The best order of 9 unequal inverse-square repellers on a ring

9 classical particles move on a circle of radius 1: 4 of kind A (charge q = 2), 2 of kind B (charge q = 3) and 3 of kind C (charge q = 9). A pair at chord distance r adds qq′/r². Find the order in the ground state, and enclose its energy E₀.

Bounds, including the cost of other orders, are rounded outwards (lower ones down, upper ones up), and the closest rival's energy down and its slack up. Percentages come from the printed bounds.

Clusters first. Each pair is best off diametrically opposite, which gives AA 6 × 1, AB 8 × 1.5, AC 12 × 4.5, BB 1 × 2.25, BC 6 × 6.75, CC 3 × 20.25. So E₀ ≥ 175.5. The sum of a triple's three such pair energies has the minimum (certified as below) AAA 4.000 (×4), AAB 5.303 (×12), AAC 12.541 (×18), ABB 6.956 (×4), ABC 16.113 (×24), ACC 36.000 (×12), BBC 20.250 (×3), BCC 43.013 (×6), CCC 81.000 (×1). Each pair lies in 7 triples, and dividing the total by 7 gives E₀ ≥ 221.67. The 126 clusters of 4, divided by 21, give 266.44. The 126 clusters of 5, divided by 35, give 312.16.

In a fixed cyclic order a pair's angle θ stays between 0 and 2π, and with r = 2 sin(θ/2) its energy has a second derivative of at least (1/8)qq′. Under shifts δ with Σqδ = 0, the pairs' Taylor terms ½ × (1/8)qq′(δ − δ′)² add up to (41/16)Σqδ², as Σq = 41. So trial angles with net torques G (per radian) bound their whole order by E ≥ E_trial − Σ (4/41)G²/q. Take AACBACABC at 0, 28.11, 71.39, 119.17, 150.65, 194.06, 237.46, 268.94, 316.72 degrees. For each later particle, a row gives the distance, the pair energy and the torque on that particle, each calculated from the angles.
A₁ | 0.486, 16.95557, 67.728 | 1.167, 13.21828, 18.3986 | 1.725, 2.01694, 1.184 | 1.935, 1.06858, 0.2798 | 1.985, 4.56843, −0.5634 | 1.754, 1.30048, −0.7129 | 1.427, 2.94551, −2.8915 | 0.738, 33.08971, −83.4049
A₂ | 0.738, 33.08971, 83.4049 | 1.427, 2.94551, 2.8915 | 1.754, 1.30048, 0.7129 | 1.985, 4.56833, 0.5629 | 1.935, 1.06858, −0.2798 | 1.725, 2.01694, −1.184 | 1.167, 13.21828, −18.3986
C₃ | 0.81, 41.15592, 92.9174 | 1.276, 11.0613, 13.3566 | 1.755, 26.30212, 14.3791 | 1.985, 4.56716, 0.5579 | 1.977, 6.91084, −1.0668 | 1.684, 28.57362, −18.3193
B₄ | 0.543, 20.38355, 72.3229 | 1.216, 18.25985, 23.8441 | 1.717, 2.03537, 1.216 | 1.931, 2.41415, 0.6521 | 1.977, 6.91084, −1.0668
A₅ | 0.74, 32.90132, 82.6564 | 1.374, 2.11785, 2.2392 | 1.717, 2.03537, 1.216 | 1.985, 4.56716, 0.5579
C₆ | 0.739, 32.91575, 82.7136 | 1.216, 18.26401, 23.8538 | 1.755, 26.30463, 14.3835
A₇ | 0.543, 20.38355, 72.3229 | 1.276, 11.0613, 13.3566
B₈ | 0.81, 41.15592, 92.9174
particle | G | slack
A₁ | −0.0177 | 1.5×10⁻⁵
A₂ | 0.0182 | 1.6×10⁻⁵
C₃ | −0.0214 | 5.0×10⁻⁶
B₄ | 0.0246 | 2.0×10⁻⁵
A₅ | 0.0027 | 3.6×10⁻⁷
C₆ | −0.0718 | 5.6×10⁻⁵
A₇ | 0.0545 | 0.00014
B₈ | −0.0149 | 7.2×10⁻⁶
C₉ | 0.0258 | 7.2×10⁻⁶
The rows' pair energies sum to 75.1635 + 58.20783 + 118.57096 + 50.00376 + 41.6217 + 77.48439 + 31.44485 + 41.15592. The minimum for AACBACABC is therefore in [493.65264, 493.65292].

trial for AACBACABC | lower | upper | gap/E₀
equal spacing | −1214 | 518 | 351%
equilibrium rounded to 5° | 215 | 498 | 57%
equilibrium rounded to 1° | 489.0 | 493.8 | 0.97%
equilibrium rounded to 0.1° | 493.53 | 493.66 | 0.026%
Measured from the final upper bound, the cluster bounds leave 64%, 55%, 46% and 37%.

The closest rival, AACABCABC, taken at 0, 28.1, 71.34, 114.74, 146.22, 194.01, 237.45, 268.94, 316.73, has the torques −0.0102, 0.0021, −0.0051, 0.0315, 0.0035, −0.0546, 0.0323, 0.0112, −0.0106, so it can't go below its energy less its slack, 493.653829 − 0.000143 = 493.653686. Certifying all 76 orders (up to rotation and reflection) at their equilibria, in interval arithmetic, took 0.2 s. The table has the lowest 14 and the highest two.
rank | order | spacings, each to the nearest degree | E, at least
1 | AACBACABC | 28, 43, 48, 31, 43, 43, 31, 48, 43 | 493.6529082
2 | AACABCABC | 28, 43, 43, 31, 48, 43, 31, 48, 43 | 493.653826
3 | AACABCBAC | 28, 43, 43, 31, 48, 48, 31, 43, 43 | 493.66067
4 | AACAACBBC | 28, 43, 43, 28, 43, 48, 35, 48, 43 | 493.794
5 | ABACACABC | 31, 31, 43, 45, 45, 44, 32, 48, 43 | 493.930
6 | ABACABCAC | 31, 31, 43, 43, 31, 48, 45, 45, 43 | 493.958
7 | AACACABBC | 28, 43, 45, 45, 43, 31, 34, 48, 43 | 493.999
8 | AACABBCAC | 28, 43, 43, 31, 34, 48, 45, 45, 43 | 494.028
9 | AACABACBC | 28, 43, 43, 31, 31, 43, 49, 49, 43 | 494.567
10 | ABBACACAC | 31, 34, 31, 43, 45, 45, 45, 45, 43 | 494.604
11 | AACACBABC | 28, 43, 45, 45, 47, 31, 31, 47, 43 | 494.79
12 | AABCBACAC | 27, 31, 47, 48, 31, 43, 45, 45, 43 | 494.88
13 | AABCACABC | 27, 31, 47, 45, 45, 43, 31, 48, 43 | 494.90
14 | AABCABCAC | 27, 31, 47, 43, 31, 48, 45, 45, 43 | 494.90
75 | AAAABBCCC | 27, 26, 26, 29, 34, 47, 65, 65, 42 | 508.67
76 | AAAABCCCB | 26, 26, 26, 30, 47, 65, 65, 47, 30 | 509.91
The first equilibrium's energy is at most 493.6529083. So 493.6529082 ≤ E₀ ≤ 493.6529083, and the ground state is AACBACABC. Any inequivalent order costs at least 0.00091 more, about 0.00018% of E₀.